The first electron miniband of a nonpolar GaN/AlGaN superlattice with seven layers in 9.1 nm

At zero in-plane momentum, an electron's envelope u(z) has H = −(d/dz) p (d/dz) + V, with p = (38.1/m) meV nm² for a relative mass m. These model layers repeat without end:

layer | material | d (nm) | V (meV) | m
1 | Al0.25Ga0.75N | 1.5 | 400 | 0.23
2 | GaN | 2 | 0 | 0.2
3 | Al0.1Ga0.9N | 0.8 | 160 | 0.21
4 | Al0.5Ga0.5N | 0.5 | 850 | 0.26
5 | GaN | 2 | 0 | 0.2
6 | Al0.25Ga0.75N | 0.8 | 400 | 0.23
7 | GaN | 1.5 | 0 | 0.2

Enclose miniband 1 for all Bloch vectors, in meV.

All bounds are rounded outwards (lower ones down, upper ones up). Widths, gaps and percentages come from the printed bounds.

A free (Neumann) cut lets u jump, so it can only lower the levels. A hard (Dirichlet) one forces u = 0, and can only raise them. Neither leaves any dependence on the Bloch vector. Cutting all seven interfaces leaves boxes with levels V + p(jπ/d)², from j = 0 if free and j = 1 if hard. Here p ≈ 165.652, 190.50, 181.43, 146.538, 190.50, 165.652, 190.50 and pπ²/d² ≈ 726.63, 470.04, 2797.9, 5785.1, 470.04, 2554.6, 835.63. Rounded outwards, the free levels start 0, 0 and the hard ones 471, 471.

Cutting through the middles of layers 1, 4 and 6 leaves three wells.

between layers | lowest free levels ≥ | lowest hard levels ≤
1 and 4 | 112.0 | 154.4, 593.2
4 and 6 | 107.9, 505.9 | 258.8
6 and 1 | 139.7 | 295.7

Sorted, these put miniband 1 in [107.9, 154.4] and miniband 2 above 112.0, which doesn't separate them.

Each level is certified by a count. A layer's solution with end values u and w gives ⟨H − E⟩ = a(u² + w²) − 2buw, where q = √(|E − V|/p), a = pq cot qd and b = pq/sin qd (hyperbolic if E < V). Adding these forms gives an exact Schur complement, a cyclic matrix in which neighbouring interfaces couple by −b (the last by +b if u is antiperiodic). So the levels below E number Σ ⌊qd/π⌋, over layers with E > V, plus that matrix's negative pivots (Wittrick–Williams).

By Floquet theory the bottom of miniband 1 is the first periodic level. At E = 116.3, with p and q unrounded in the later columns:

layer | E − V | q | qd | a | b
1 | −283.7 | 1.3087 | 1.963 | 225.507 | 62.113
2 | 116.3 | 0.7813 | 1.563 | 1.207 | 148.851
3 | −43.7 | 0.4908 | 0.393 | 238.321 | 221.062
4 | −733.7 | 2.2376 | 1.119 | 406.237 | 239.820
5 | 116.3 | 0.7813 | 1.563 | 1.207 | 148.851
6 | −283.7 | 1.3087 | 1.047 | 277.711 | 173.573
7 | 116.3 | 0.7813 | 1.172 | 62.717 | 161.520

From the interface before layer 1, the diagonal is 288.224, 226.714, 239.528, 644.558, 407.444, 278.918, 340.428 and the corner entry −161.520. These rounded entries have pivots 288, 213, 136, 284, 205, 171, 0.084, of the same signs as the exact ones, so the count is 0 + 0 = 0 and the bottom is above 116.3.

The top of miniband 1 is the first antiperiodic level. At E = 124.9:

layer | E − V | q | qd | a | b
1 | −275.1 | 1.2887 | 1.933 | 222.605 | 63.105
2 | 124.9 | 0.8097 | 1.619 | −7.509 | 154.434
3 | −35.1 | 0.4398 | 0.352 | 236.069 | 222.172
4 | −725.1 | 2.2245 | 1.112 | 405.006 | 240.363
5 | 124.9 | 0.8097 | 1.619 | −7.509 | 154.434
6 | −275.1 | 1.2887 | 1.031 | 275.703 | 174.474
7 | 124.9 | 0.8097 | 1.215 | 57.396 | 164.583

From the interface before layer 1, the diagonal is 280.001, 215.096, 228.560, 641.075, 397.497, 268.194, 333.099 and the corner entry 164.583. These rounded entries have pivots 280, 201, 110, 192, 96.0, 19.8, −20.0, of the same signs as the exact ones, so the count is 0 + 1 = 1 and the top is below 124.9.

Bisecting on the same count gives the levels for each choice of cut:

cut at | bottom ≥ | top ≤ | excess over the last row's width | time
every interface | 0 | 471 | 5422% | –
every barrier | 107.9 | 154.4 | 445% | 0.3 s
middle of layer 1 only | 113.8 | 128.9 | 77% | 0.1 s on average
middle of layer 2 only | 107.7 | 138.7 | 263% | –
middle of layer 3 only | 81.0 | 140.6 | 599% | –
middle of layer 4 only | 116.2 | 135.0 | 120% | –
middle of layer 5 only | 114.5 | 128.3 | 62% | –
middle of layer 6 only | 114.5 | 125.9 | 34% | –
middle of layer 7 only | 115.33 | 124.84 | 11% | –
no cut | 116.30 | 124.83 | – | 0.1 s

The free cut in layer 1 loses about 2.5 at the bottom. Adding γu² just after it and subtracting γu² just before it changes nothing in the uncut crystal, but makes the bound 115.61 at γ = 34, 116.30 at γ = 69 and 106.86 at γ = 140 meV nm. These γ are chosen from the uncut crystal's edge state, as about half, once and twice its p(du/dz)/u ≈ 68.9 there.

With no cut, the bottom is also at most 116.31 and the top at least 124.82, so the width lies in [8.51, 8.53]. Miniband 2 starts in [140.73, 140.74], so the gap above lies in [15.90, 15.92].